A strict-correlation bound on the ground state of three electrons hopping on 9 sites of a simple cubic lattice

A finite lattice model has three spin-½ electrons, at most two per site. The sites are A (2,0,0), B (3,0,0), C (1,1,0), D (2,1,0), E (3,1,0), F (0,2,0), G (1,2,0), H (2,2,0), J (3,2,0). The softened Coulomb pair energy 120/√(r² + 1) is rounded to w = 85, 69, 54, 49, 40, 38, 36, 32 at squared distances r² = 1, 2, 4, 5, 8, 9, 10, 13. A pair on one site has w = 120. A trap 17r² around D gives the rounded site energies v = A 17, B 34, C 17, D 0, E 17, F 85, G 34, H 17, J 34. With n_i counting the particles on site i, the Hamiltonian is Ĥ = T + Σ v_i n_i + W, where W is the total repulsion and T hops with amplitude −t = −5 along the bonds AB, AD, BE, CD, CG, DE, DH, EJ, FG, GH, HJ. E₀ is its lowest eigenvalue.

Bounds are rounded outwards (lower ones down, upper ones up). Gaps come from the printed numbers.

The pair energies are
    A   B   C   D   E   F   G   H   J
A 120  85  69  85  69  40  49  54  49
B     120  49  69  85  32  40  49  54
C         120  85  54  69  85  69  49
D             120  85  49  69  85  69
E                 120  36  49  69  85
F                     120  85  54  38
G                         120  85  54
H                             120  85
J                                 120

Upper bounds. Without hopping, a best configuration (list of occupied sites) is ACJ, with repulsion 69 + 49 + 49 = 167 and site energy 68, so E₀ ≤ 235. A trial vector from diagonalizing 324 states of least |S_z| gives E₀ ≤ 218.70, with ⟨n⟩ = A 0.61, B 0.33, C 0.54, D 0.14, E 0.29, F 0.01, G 0.38, H 0.25, J 0.45. Gaps are relative to the 16.30 that hopping gains.

Lower bounds. For any potential u, Ĥ = (T + Σ (v_i + u_i) n_i) + (W − Σ u_i n_i). The first part describes free fermions, and is at least the sum of its lowest filled levels, which are rounded down here. The second is classical, and is at least its minimum over the 156 configurations.
1. Take u = 0. The filled levels sum to −2·4.99 + 14.42 = 4.44. The classical minimum is 124, at BFJ. So E₀ ≥ 128.44 (gap 554%).
2. Take u = −v, which leaves bare hopping. The filled levels sum to −2·13.53 − 8.02 = −35.08. The classical minimum is 167 + 68 = 235, at ACJ (tied with AEG and BCH). So E₀ ≥ 199.92 (gap 115%).
3. Take the mean field of the trial occupations, Σ_{j≠i} w_ij ⟨n_j⟩ + 60⟨n_i⟩, rounded and shifted: u = (35, 31, 38, 80, 50, 0, 29, 51, 25). The filled levels sum to 2·48.65 + 51.40 = 148.70. The classical minimum is 178 − 140 = 38, at BDG. So E₀ ≥ 186.70 (gap 196%).
4. Maximize over u, which is Kohn–Sham theory with the strictly correlated functional, and round: u = (44, 28, 44, 75, 48, 0, 28, 48, 32). The filled levels sum to 2·51.81 + 54.95 = 158.57. The classical minimum is 167 − 120 = 47, at ACJ (tied with AEG, BCH, BDF, BDG and DEF). So E₀ ≥ 205.57 (gap 81%).

Before u is rounded, mixtures of the free ground states and of the classical minima share one density, A 0.47, B 0.53, C 0.45, D 0.21, E 0.34, F 0.01, G 0.54, H 0.32, J 0.13 (uncertified). The determinant of the filled levels is itself a trial state, with energy at most 237.8, which is worse than not hopping at all. The gap of 13.13 has two sources: the trial vector lies 7.86 above step 4's sum of levels and 5.27 above its classical minimum. Eight of the vector's likeliest configurations are
configuration | repulsion W | Σu | W − Σu above its minimum | probability
ACJ | 69 + 49 + 49 = 167 | 120 | 0 | 0.156
AEG | 69 + 49 + 49 = 167 | 120 | 0 | 0.131
AGJ | 49 + 49 + 54 = 152 | 104 | 1 | 0.116
BCH | 49 + 49 + 69 = 167 | 120 | 0 | 0.100
BCJ | 49 + 54 + 49 = 152 | 104 | 1 | 0.095
ACE | 69 + 69 + 54 = 192 | 136 | 9 | 0.052
ACH | 69 + 54 + 69 = 192 | 136 | 9 | 0.048
BGJ | 40 + 54 + 54 = 148 | 88 | 13 | 0.023

Changing the hopping, with u optimized anew and each gap relative to that hopping's gain:
t | E₀ ≥, with u = 0 | E₀ ≥, best u | E₀ ≤ | gap
2 | 138.7 | 224.28 | 230.74 | 152%
5 | 128.4 | 205.57 | 218.70 | 81%
15 | 71.4 | 139.36 | 159.23 | 26%
50 | −165.1 | −103.59 | −79.65 | 7.6%
200 | −1212.4 | −1154.56 | −1128.55 | 1.9%